Second-order bounds on the dipole moment μ_z of 1,2,3-triazine

1,2,3-Triazine, C₃H₃N₃, is the planar ring N–N–N–CH–CH–CH, numbered 1 to 6 in that order. The ring atoms lie on a circle in the yz plane, with z pointing from its centre to N2 and numbers increasing from +z towards +y, and outside bonds are radial. Its bonds, and their symmetric copies, are N1–N2 = 1.32, N3–C4 = 1.33, C4–C5 = 1.39 and C–H = 1.09 Å. Ĥ is the Coulomb Hamiltonian of 6 π electrons (36 more are frozen) in 6 orbitals: π₁² π₂² π₃² of Hartree–Fock (RHF) in cc-pVDZ, and the 3 virtual π combinations closest to the STO-3G space. Its rounded integrals define a finite-basis problem, not the continuum one. Energies are in Eh, with totals counted from E(RHF) = −278.631 Eh. The Fock levels are π₁ −0.613 (27% on N2), π₂ −0.435 (30% each on N1 and N3), π₃ −0.414 (41% on C5), π₄ 0.152 (38% on N2), π₅ 0.172 (30% each on C4 and C6) and π₆ 0.396 (22% on C5). Percentages are uncertified weights of orbitals on atoms and, below, of vectors in excitations i → a of the RHF determinant (only the largest are listed).

ψ is the lowest of 95 ¹A₁ states (in C₂v), and A is the dipole moment μ_z, Σqz over all charges q, about the centre of nuclear charge (in D). Operators are projected on these states. Enclose ⟨A⟩ in ψ with a width quadratic in the error of the trial states φ: Ritz vectors in the Hartree–Fock determinant's Krylov spaces. A sharp floor under the second level may be used. Bounds are rounded outwards. Widths are taken from the printed bounds; other table entries, intermediate steps and diagnostics use unrounded values.

As exceptions, shares of the width and ratios quoted in the text come from the printed numbers. The bound s on the sine of φ's angle to ψ is rounded up.

The one-electron matrix of A has the rounded eigenvalues −6.54, −3.49, −3.44, 2.87, 2.95, 6.37, and the frozen electrons add −2.23. Filling the unrounded ones from either end with 3 pairs gives A₋ = −29.2 ≤ A ≤ A₊ = 22.2. The second ¹A₁ level (30% π₃ → π₄), rounded down, is β = 0.263. A verified Cholesky factorization of Ĥ − β plus a rank-one term proves that only ψ lies below it (this step needs the whole matrix, and is not timed below). Let E and a be the means in φ, r = (Ĥ − E)φ, σ = ‖r‖ and f = (A − a)φ. By Temple and Eckart, the sine of φ's angle to ψ is at most s = σ/√(σ² + (β − E)²).

For x ⊥ φ, subtracting [Ĥ, |x⟩⟨φ| − |φ⟩⟨x|] from A leaves ⟨A⟩ unchanged since ψ is an eigenstate (the hypervirial theorem). In φ, the mean becomes a′ = a − 2⟨r, x⟩ and the spread ρ = ‖f − Kx‖, where K is Ĥ − E projected off φ. Splitting ψ along and across φ then puts ⟨A⟩ between a′ ∓ 2sρ + s²(A∓ − a′ ∓ 2σ‖x‖), and solving Kx ≈ f removes the term linear in s.

Krylov 6 has E = −0.0829 and σ = 0.004480, so s = 0.004480/√(0.004480² + 0.3459²) ≈ 0.0130. It has a = −4.95880, ‖f‖ = 5.063 and ⟨r, f⟩ = −0.00948. On f, K has mean 0.45079 and root mean square 0.45807, so the best multiple is x = (0.45079/0.45807²) f = 2.15 f, with ρ = 5.063×√(1 − (0.45079/0.45807)²) ≈ 0.899. With x minimizing ρ among m vectors f, Kf, …:
m | ms | ρ | ‖x‖ | a′ | 2sρ | lower | upper
0 | – | 5.06 | 0 | −4.95880 | 0.131 | −5.10 | −4.82
1 | 0.8 | 0.899 | 10.9 | −4.91807 | 0.0233 | −4.946 | −4.890
2 | 3 | 0.336 | 11.4 | −4.91526 | 0.00871 | −4.929 | −4.901
4 | 5 | 0.0980 | 11.5 | −4.91567 | 0.00254 | −4.923 | −4.908
8 | 7 | 0.00521 | 11.5 | −4.91629 | 0.000135 | −4.9206 | −4.9115
16 | 10 | 7.30×10⁻⁶ | 11.5 | −4.91630 | 1.89×10⁻⁷ | −4.9204 | −4.9117

At m = 8 the bounds are −4.91629 − 0.000135 − 0.000168×(24.28 + 0.10) and −4.91629 + 0.000135 + 0.000168×(27.12 + 0.10). The two terms in ρ are then 3.0% of the width, against 94% at m = 0. The last x is 48% π₃ → π₄ and 39% π₂ → π₅, and its largest contributions to a′ − a are 0.038 (π₂ → π₅) and 0.0044 (π₃ → π₄).

Diagonalization gives −4.91627, from which these errors are counted. Each row uses the first m within 15% of its best width, and the last column divides its width by 0.195, the distance from RHF's −5.111 to the uncertified true −4.916 (A₋ or A₊ marks a bound no better than that):
φ | dimension | σ | s | error of a | of the last a′ | width at m = 0 | m used | lower | upper | relative width
RHF | 1 | 0.253 | 0.694 | −0.20 | 0.025 | 43 | 2 | −23 | 14 | 190
Krylov 2 | 2 | 0.110 | 0.316 | −0.18 | −0.0087 | 13 | 2 | −8.1 | −1.6 | 33
Krylov 4 | 4 | 0.0265 | 0.0766 | −0.096 | 0.0010 | 2.0 | 4 | −5.08 | −4.73 | 1.8
Krylov 6 | 6 | 0.00448 | 0.0130 | −0.043 | −3.6×10⁻⁵ | 0.28 | 8 | −4.9206 | −4.9115 | 0.047
Krylov 8 | 8 | 0.00128 | 0.00372 | −0.0063 | 4.3×10⁻⁶ | 0.077 | 8 | −4.91664 | −4.91585 | 0.0041

From Krylov 2 to Krylov 8, s falls 85-fold, the plain width 170-fold and the corrected one 8200-fold. The RHF value, −5.111476, is first excluded by Krylov 4, and Krylov 8 proves that correlation in this space raises ⟨A⟩ by 0.19483 to 0.19563 D. ⟨A⟩ is negative, as Krylov 2 is the first to prove. Of the uncertified shift, 0.195, changes of occupation (chiefly π₁ −0.048, π₂ −0.089, π₃ −0.095, π₄ +0.105 and π₅ +0.089) supply −0.023. The other 0.218 is off-diagonal, A_pq times the density matrix, with its largest terms from π₂–π₅ (2×3.08×0.0267 ≈ 0.16), π₁–π₃ (2×4.11×0.0200 ≈ 0.16) and π₄–π₆ (2×4.42×(−0.00749) ≈ −0.066).